Ground-state bootstrap of a loop of three Josephson junctions

Superconducting islands 1 and 2 and the ground, 0, are joined by the junctions 1–0, 1–2 (flux phase π) and 2–0 (area 0.75). A junction of the default area, 1, has capacitance C and Josephson energy 0.5, in units of e²/2C. H = 4nᵀc⁻¹n + V, where c is the capacitance matrix in units of C, nⱼ = −i ∂/∂φⱼ counts Cooper pairs, with no cut-off, and
  V = −0.5 cos φ₁ − 0.375 cos φ₂ + 0.5 cos(φ₁ − φ₂).
Bound the ground energy E₀ on both sides.

Bounds, including derived ones, are rounded outwards (lower ones down, upper ones up). Gaps and growth factors come from the printed numbers, and keep two significant digits.

Here c = [2, −1; −1, 1.75], so the charging energy is 2.8n₁² + 3.2n₁n₂ + 3.2n₂². The ground state is invariant under (φ₁, φ₂) → (−φ₁, −φ₂). For an angle θ, write i[H, θ] = 2κm with [θ, m] = i, and V′ = i[m, V]. The stationarity of m sin tθ is the recursion 2κt⟨m cos tθ m⟩ = ⟨V′ sin tθ⟩ − ½κt³⟨cos tθ⟩. For instance, at t = 1:
  θ = φ₁: κ = 2.8, m = (7n₁ + 4n₂)/7, V′ = (7 sin φ₁ + 3 sin φ₂ − 3 sin(φ₁ − φ₂))/14
    ⟨m cos θ m⟩ = (35 − 196⟨cos φ₁⟩ − 15⟨cos φ₂⟩ − 35⟨cos 2φ₁⟩ − 15⟨cos(φ₁ + φ₂)⟩ + 15⟨cos(φ₁ − φ₂)⟩ + 15⟨cos(2φ₁ − φ₂)⟩)/784
  θ = φ₁ − φ₂: κ = 2.8, m = (3n₁ − 4n₂)/7, V′ = (3 sin φ₁ − 3 sin φ₂ − 7 sin(φ₁ − φ₂))/14
    ⟨m cos θ m⟩ = (−35 + 15⟨cos φ₁⟩ + 15⟨cos φ₂⟩ − 196⟨cos(φ₁ − φ₂)⟩ − 15⟨cos(2φ₁ − φ₂)⟩ − 15⟨cos(φ₁ − 2φ₂)⟩ + 35⟨cos(2φ₁ − 2φ₂)⟩)/784
  θ = φ₂: κ = 3.2, m = 0.5n₁ + n₂, V′ = 0.25 sin φ₁ + 0.375 sin φ₂ + 0.25 sin(φ₁ − φ₂)
    ⟨m cos θ m⟩ = (15 − 10⟨cos φ₁⟩ − 128⟨cos φ₂⟩ − 10⟨cos(φ₁ + φ₂)⟩ + 10⟨cos(φ₁ − φ₂)⟩ − 15⟨cos 2φ₂⟩ + 10⟨cos(φ₁ − 2φ₂)⟩)/512

For a real periodic F, H is the local energy ε = (H exp F)/exp F plus a positive form in the operators ∂ⱼ − ∂ⱼF. Take
  F = 0.15 cos φ₁ + 0.09 cos φ₂ − 0.15 cos(φ₁ − φ₂)
  ∂₁F = −0.15 sin φ₁ + 0.15 sin(φ₁ − φ₂)
  ∂₂F = −0.09 sin φ₂ − 0.15 sin(φ₁ − φ₂)
  ε = −0.07596 − 0.0584 cos φ₁ − 0.06 cos φ₂ + 0.0315 cos 2φ₁ + 0.0216 cos(φ₁ + φ₂) + 0.0584 cos(φ₁ − φ₂) + 0.01296 cos 2φ₂ − 0.027 cos(2φ₁ − φ₂) − 0.0216 cos(φ₁ − 2φ₂) + 0.0315 cos(2φ₁ − 2φ₂)
A sum of squares proves ε ≥ −0.16, so E₀ ≥ −0.16.

At level L, an operator O combines products of up to L of V's exponentials, and of up to L − 1 with one nⱼ. Every state has ⟨O†O⟩ ≥ 0, and the ground state is stationary and has ⟨O†[H, O]⟩ ≥ 0 too. The least and greatest ⟨H⟩ that they allow bound E₀, by exactly checked semidefinite duals. The gap is from the lower bound to the best trial energy, relative to the energy gained from V, −E₀ ≈ 0.0952.

L | operators | lower, from ⟨O†O⟩ alone | lower | upper | gap | seconds
1 | 9 | −0.1604 | −0.1104 | none | 0.16 | 0.07
2 | 33 | −0.09565 | −0.0951591 | 1.0941 | 6.3×10⁻⁵ | 0.4
3 | 75 | −0.0951564 | −0.0951531014 | 1.0373 | 1.1×10⁻⁹ | 5

Trial states give E₀ ≤ −0.0573 (a product state) and E₀ ≤ −0.0951531013 (all |nⱼ| ≤ 15). The bootstrap's upper bound can't pass about 0.63, the ground energy with n shifted by (1/3, 1/3), whose commutators are the same. With constraints left out at level 2:

restriction | lower | distance from the best trial energy grows by
no exponential multiplies an nⱼ | −0.09613 | ×160
⟨O†[H, O]⟩ ≥ 0 only at level 1, stationarity kept | −0.09561 | ×76
no new operator uses φ₁ | −0.0969 | ×290
no new operator uses φ₁ − φ₂ | −0.0969 | ×290
no new operator uses φ₂ | −0.09578 | ×100

The constraints bound other means too. The last two columns are uncertified.

mean of | certified at level 2, with ⟨H⟩ ≤ the trial energy | an optimum of ⟨O†O⟩ ≥ 0 at level 1 | product state
cos φ₁ | [0.14580, 0.14639] | 0.23 | 0.16
cos(φ₁ − φ₂) | [−0.14639, −0.14580] | −0.23 | 0.015
cos φ₂ | [0.07732, 0.07785] | 0.11 | 0.092
n₁² | [0.02390, 0.02402] | 0.034 | 0.013
n₁n₂ | [−0.01203, −0.01193] | −0.017 | 0 within 10⁻⁴
n₂² | [0.01598, 0.01609] | 0.022 | 0.0042

O = −sin φ₁ + 0.6 sin φ₂ − sin(φ₁ − φ₂) has zero mean, ⟨O[H, O]⟩ ≤ 3.729 and ⟨O²⟩ ≥ 1.458, so E₁ − E₀ ≤ 2.558 (diagonalization gives 2.535). With a flux phase of 0 on junction 1–2 instead, level 2 and a trial state put E₀ in [−0.12591, −0.12588], lower by at least 0.0307. With a flux phase of π/2 on junction 1–2 instead, level 2 and a trial state put E₀ in [−0.11067, −0.11065], lower by at least 0.0154. Second-order perturbation theory gives −0.1113, which is provably too low.